Bounds on the spin states of a dimer of corner-sharing t₂g ions with two electrons

The cluster has six orbitals and two electrons, with model parameters in eV:
- ions A and B: orbitals xz, yz and xy at ε = 0; U = 2, J = 0.3
Each atom has Σ εᵢnᵢ + U Σ nᵢ↑nᵢ↓, plus Kanamori's (U − 5J/2)nᵢnⱼ − 2J Sᵢ·Sⱼ + J(c†ᵢ↑c†ᵢ↓cⱼ↓cⱼ↑ + h.c.) for each pair of its orbitals. The hopping −t Σσ (c†ᵢσ cⱼσ + h.c.) has t = 0.3 for A(xz)–B(xz) and A(yz)–B(yz).

E(S) is this finite model's lowest energy with total spin S. Which spin is lowest, and how much of the Hilbert space does a proof need?

Bounds are rounded outwards (lower ones down, upper ones up, after a tiny safety margin that can shift even round values). Unless stated otherwise, differences and percentages come from the printed numbers, and those marked ≤ are rounded up.

Write n(s) for an atom with n electrons and spin s. The atomic multiplets used below are
- A and B: 0(0) at 0; 1(1/2) at 0; 2(1) at 1.1; 2(0) at 1.7

Sort the states of spin S into classes by the multiplet on each atom, merging classes that differ by a symmetry of the bond pattern. If a state's parts have lengths xₖ, then ⟨H⟩ ≥ Σ fₖxₖ² − 2Σ τₖₗxₖxₗ, where fₖ is class k's atomic energy and τₖₗ, for l < k, is the norm of the hopping between two classes. So this comparison matrix's lowest eigenvalue bounds E(S) from below. H also conserves the parity of the electron count in each of {A(xz), B(xz)}, {A(yz), B(yz)}, A(xy) and B(xy), so each parity sector can have its own matrix, and E(S) is at least the least of their bounds. Numerically a lowest state lies in (odd, odd, even, even) for S = 0 and 1. There the matrix has two classes for S = 0 and two classes for S = 1.

class | A B | f | τ to earlier rows, S = 0 | τ to earlier rows, S = 1 | x² at the bound, S = 1 | true weight
1 | 1(1/2) 1(1/2) | 0 | – | – | 0.838 | 0.838
2 | 2(1) 0(0) | 1.1 | no such state | 0.600 to 1 | 0.162 | 0.162
3 | 2(0) 0(0) | 1.7 | 0.600 to 1 | no such state | – | –

With their entries unrounded, the matrices' lowest eigenvalues are at least −0.1905 and −0.2640. Next, keep all states below a cut in f. Alone they give an upper bound. Keeping their coupling to the rest, whose own block is replaced by floors from its comparison matrix, gives a lower bound. For S = 1 the cut keeps 9 of 15 states. The last row is a verified diagonalization, and the others took 0.04 s in all.

method | E(0) | E(1)
classes by charge alone | ≥ −0.191 | ≥ −0.264
classes by multiplet | ≥ −0.267 | ≥ −0.264
classes by multiplet and parity | ≥ −0.267 | ≥ −0.264
cut at 1 eV | [−0.191, 0.001] | [−0.264, 0.001]
all states | [−0.1905, −0.1904] | [−0.2640, −0.2639]

For S = 1 the multiplet bound in the sector shown is tight to 10⁻⁶ eV before rounding. Finer classes needn't help: for S = 0, splitting the charge classes by multiplet lowers the bound. The ground state is a triplet, and the singlet is 73.4 to 73.6 meV higher. Given its upper bound, the rows down to classes by charge alone already exclude the other spin shown. Comparing the bounds by multiplet and parity with each other would wrongly favour S = 0.

With every hopping scaled, the bound by multiplet and parity and a numerical eigenvector give these brackets.

factor | E(0) | E(1) | width/|E(1)|
0.25 | [−0.0189, −0.0131] | [−0.02009, −0.02008] | ≤0.05%
0.5 | [−0.074, −0.051] | [−0.07650, −0.07649] | ≤0.02%
1.5 | [−0.535, −0.387] | [−0.50476, −0.50475] | ≤0.01%
2 | [−0.845, −0.620] | [−0.77004, −0.77003] | ≤0.01%